Contact forces on a line: energy bounds for AAB, AAC and AABC with masses 4 : 4 : 1

Particles on a continuous line, at zero total momentum, have H = Σpᵢ²/2mᵢ − Σgᵢⱼ δ(xᵢ − xⱼ), with ħ = 1, masses m_A = 4, m_B = 4 and m_C = 1, and couplings g_AA = 2, g_AB = 3, g_AC = 2 and g_BC = 2. Like particles are bosons. Bound the bottom E of the spectrum of AAB, AAC and AABC, and test its stability.

Bounds given as decimals are rounded outwards (lower ones down, upper ones up), and decimal values of ε down. Percentages come from the printed numbers.

Pairs. If the kinetic energy is shared out as Σaᵢⱼpᵢⱼ², with pᵢⱼ conjugate to xᵢ − xⱼ, each attractive pair contributes at least −g²/4a. With μ the reduced mass, the naive a = 1/[2μ(N − 1)], for N particles, drops the pairs' overall motion, and Hall and Post's a = (mᵢ + mⱼ)/(2μΣm) does not. Their optimized version also mixes spectators' momenta into each pᵢⱼ (particles are numbered alphabetically). Percentages are gaps to the best upper bound, relative to its size.
For AAB, the attractive pairs AA and AB get a = (1/8, 1/8) and E ≥ −8 + 2 × (−18) = −44 (53%), or a = (1/6, 1/6) and E ≥ −6 + 2 × (−27/2) = −33 (15%). With p₁₂ = (p₁ − p₂)/2 and p₁₃ = (p₁ − p₃)/2 − (1/14)p₂, the shares can be a = (0.1300, 0.1837), rounded down, and E ≥ −32.19 (12%).
For AAC, the attractive pairs AA and AC get a = (1/8, 5/16) and E ≥ −8 + 2 × (−16/5) = −72/5 (54%), or a = (2/9, 25/72) and E ≥ −9/2 + 2 × (−72/25) = −513/50 (9.8%). Optimizing gained nothing, once the mixing was rounded to simple fractions.
For AABC, the attractive pairs AA, AB, AC and BC get a = (1/12, 1/12, 5/24, 5/24) and E ≥ −12 + 2 × (−27) + 2 × (−24/5) − 24/5 = −402/5 (97%), or a = (2/13, 2/13, 25/104, 25/104) and E ≥ −13/2 + 2 × (−117/8) + 2 × (−104/25) − 104/25 ≥ −48.23 (18%). With p₁₂ = (p₁ − p₂)/2, p₁₃ = (p₁ − p₃)/2 − (3/44)p₂ − (1/44)p₄, p₁₄ = (p₁ − p₄)/2 + (53/156)p₂ + (55/156)p₃ and p₃₄ = (p₃ − p₄)/2 + (4/11)(p₁ + p₂), the shares can be a = (0.12422, 0.17697, 0.22418, 0.21847), rounded down, and E ≥ −46.98 (15%).

Orderings. Cut space into the orderings of the particles, and split each contact's g into shares y and y′ for the two orderings that meet there. In one ordering, give the particles numbers u that step up by y from left to right. Completing the squares |∂ᵢΨ + 2mᵢuᵢΨ|², with Σmu shifted to 0, absorbs those shares and leaves the energy ε = −2[Σmu² − (Σmu)²/Σm], so E ≥ min ε. One choice is y = g/2. Another is Barta's, 2mᵢuᵢ = −∂ᵢ ln ψ for ψ = exp(−Σκᵢⱼ|xᵢ − xⱼ|) with κ = μg, and then ε is ψ's local energy. Mirror images are counted together.
For AAB, κ = 4 (AA) and 6 (AB).
ordering | ε for y = g/2 | 2mu from ψ | its ε
AAB | −76/3 | −10, −2, 12 | −31
ABA | −36 | −10, 0, 10 | −25
Halving is limited by ABA, where u = (0, 3/2, 3) and E ≥ −2[45 − 18²/12] = −36 (25%). Barta's choice is limited by AAB, and gives E ≥ −31 (7.7%).
For AAC, κ = 4 (AA) and 8/5 (AC).
ordering | ε for y = g/2 | 2mu from ψ | its ε
AAC | −8 | −28/5, 12/5, 16/5 | −244/25
ACA | −16 | −28/5, 0, 28/5 | −196/25
Halving is limited by ACA, where u = (0, 1, 2) and E ≥ −2[17 − 9²/9] = −16 (71%). Barta's choice is limited by AAC, and gives E ≥ −244/25 (4.5%).
For AABC, κ = 4 (AA), 6 (AB), 8/5 (AC) and 8/5 (BC).
ordering | ε for y = g/2 | 2mu from ψ | its ε
AABC | −460/13 | −58/5, −18/5, 52/5, 24/5 | −1087/25
AACB | −496/13 | −58/5, −18/5, 8/5, 68/5 | −1071/25
ABAC | −618/13 | −58/5, −8/5, 42/5, 24/5 | −937/25
ABCA | −658/13 | −58/5, −8/5, 8/5, 58/5 | −881/25
ACAB | −658/13 | −58/5, −8/5, −2/5, 68/5 | −1031/25
BAAC | −34 | −68/5, 2/5, 42/5, 24/5 | −1087/25
Halving is limited by ABCA, where u = (0, 3/2, 5/2, 7/2) and E ≥ −2[257/4 − (45/2)²/13] = −658/13 (24%). Barta's choice is limited by AABC, and gives E ≥ −1087/25 (6.6%).

Best shares. Maximizing min ε, with y + y′ ≥ g at each contact, is a convex problem, whose solution is rounded here. The last column compares its multipliers with the orderings' probabilities in the best one-term trial state shown below, each rounded so that they add up to 1. For AAB:
ordering | y | ε | probability
AAB | 1, 1.658 | −28.84 | 0.651 / 0.625
ABA | 1.342, 1.342 | −28.82 | 0.349 / 0.375
So E ≥ −28.84, and with six decimals in y, E ≥ −28.830 (0.14%, 0.05 s).
For AAC:
ordering | y | ε | probability
AAC | 1, 1.235 | −9.352 | 0.799 / 0.786
ACA | 0.765, 0.765 | −9.364 | 0.201 / 0.214
So E ≥ −9.364, and with six decimals in y, E ≥ −9.354 (0.12%, 0.01 s).
For AABC:
ordering | y | ε | probability
AABC | 1, 1.664, 1.092 | −40.84 | 0.239 / 0.229
AACB | 1, 1.176, 0.908 | −40.84 | 0.084 / 0.081
ABAC | 1.331, 1.336, 1.253 | −40.82 | 0.252 / 0.263
ABCA | 1.384, 1, 0.747 | −40.82 | 0.097 / 0.109
ACAB | 0.701, 0.824, 1.616 | −40.83 | 0.092 / 0.093
BAAC | 1.669, 1, 1.299 | −40.84 | 0.236 / 0.225
So E ≥ −40.84, and with six decimals in y, E ≥ −40.826 (0.086%, 0.03 s).

Upper bounds. The state exp(−Σ c × gap between neighbours) is continuous if each rate c depends only on the two groups that the gap separates, and an ordering then has weight Π1/c, as does its mirror image.
For AAB, ψ has c = 10 (A|AB) and 12 (B|AA), and the weighted mean of its ε gives E ≤ −115/4. A sum of six such terms gives −28.790 (0.1 s).
For AAC, ψ has c = 28/5 (A|AC) and 16/5 (C|AA), and the weighted mean of its ε gives E ≤ −28/3. Rates (5.7, 3.1) give −9.340, and a sum of six such terms gives −9.343 (0.2 s).
For AABC, ψ has c = 58/5 (A|ABC), 68/5 (B|AAC), 24/5 (C|AAB), 76/5 (AA|BC) and 66/5 (AB|AC), and the weighted mean of its ε gives E ≤ −40.74. A sum of six such terms gives −40.791 (2.6 s).

Result. The same method bounds the fragments, whose energies are the break-up thresholds. For AAB, −28.830 ≤ E ≤ −28.790. The thresholds obey E(AB) ≥ −9 and E(AA) ≥ −4, so AAB is stable by at least 19. For AAC, −9.354 ≤ E ≤ −9.343. The thresholds obey E(AA) ≥ −4 and E(AC) ≥ −8/5, so AAC is stable by at least 5.3. For AABC, −40.826 ≤ E ≤ −40.791. The thresholds obey E(AAB) ≥ −28.830, E(ABC) ≥ −14.705, E(AC) + E(AB) ≥ −10.600 and E(AAC) ≥ −9.354, and the rest are no lower than the last, so AABC is stable by at least 11.